A ±J spin glass on the square-octagon lattice, repeating every 16 sites

The infinite square-octagon lattice consists of the integer points (x, y) with exactly one coordinate divisible by 3, with metric R² = x² + y². Spins σ = ±1 have H = −Σ J σσ′, with bonds on the pairs at R² = 1 and those at 2. The couplings have periods (6,0) and (0,6). A cell's sites are a (1,0), b (2,0), c (4,0), d (5,0), e (0,1), f (3,1), g (0,2), h (3,2), i (1,3), j (2,3), k (4,3), l (5,3), m (0,4), n (3,4), o (0,5), p (3,5). Two letters name a bond, which may cross into the next cell. Unless listed, J = 1.

Sample 1: J = −1 on ab, ao, bf, cf, de, do, fh, lm, mo.
Sample 2: J = −1 on de, do, eg, fh, gi, jn.
Sample 3: J = −1 on ab, bf, do, fh, hj, ij, mo.
Sample 4: J = −1 on ab, ao, cf, fh, kn, mo, np.

Bound each sample's ground-state energy per cell, E₀, over all configurations of the infinite lattice.

Per cell, E = −S + 2W, where S is the sum of the strengths |J|, and W is that sum over the broken (positive) terms. A loop with a negative product of J is frustrated: it must break a bond. If such loops are weighted so that those through each term add to at most its strength, their total weight is at most W. Those tried here repeat no letter, and loops must close in the infinite lattice.

Sample 1 has S = 24. Its shortest candidates have 4 terms (aedo, giml), and the best weights give W ≥ 2. Breaking ae, gi in every cell would pay for these, but gives abpnjimo no break. Allowing up to 8 terms (6 candidates) gives 3.
The certificate puts weight 1/2 on aedo, giml, abpnjimo, abfhjige, cdomlknp, cdeglkhf. So E₀ ≥ −24 + 2·3 = −18.
Setting σ = −1 only on a, e, f, g, l, o breaks ao, gi, kl, so W = 3 and E₀ = −18. The shortest loops proved 67% of W. A ground state can break terms with spare strength only at zero density, and here these are bf, bp, cf, cp, hj, hk, jn, kn.

Sample 2 has S = 24. Its shortest candidates have 4 terms (giml, hjnk), and the best weights give W ≥ 2. Breaking gi, hj in every cell would pay for these, but gives abpnjimo no break. Allowing up to 8 terms (6 candidates) gives 3.
The certificate puts weight 1/2 on giml, hjnk, abpnjimo, abfhjige, cdomlknp, cdeglkhf. So E₀ ≥ −24 + 2·3 = −18.
Setting σ = −1 only on b, c, d, f, g, n, p breaks ab, gl, kn, so W = 3 and E₀ = −18. The shortest loops proved 67% of W. Strength is spare on ae, ao, bf, bp, cf, cp, de, do.

Sample 3 has S = 24. Its shortest candidates have 4 terms (aedo, bfcp, hjnk), and the best weights give W ≥ 3.
The certificate puts weight 1 on aedo, bfcp, hjnk. So E₀ ≥ −24 + 2·3 = −18.
Setting σ = +1 only on a, f, j, o breaks ae, cf, jn, so W = 3 and E₀ = −18. Strength is spare on ab, cd, eg, fh, gi, gl, ij, im, kl, lm, mo, np.

Sample 4 has S = 24. Its shortest candidates have 4 terms (aedo, bfcp, hjnk), and the best weights give W ≥ 3.
The certificate puts weight 1 on aedo, bfcp, hjnk. So E₀ ≥ −24 + 2·3 = −18.
Setting σ = +1 only on b, f, n, o breaks bp, do, jn, so W = 3 and E₀ = −18. Strength is spare on ab, cd, eg, fh, gi, gl, ij, im, kl, lm, mo, np.

All this took 0.2 s.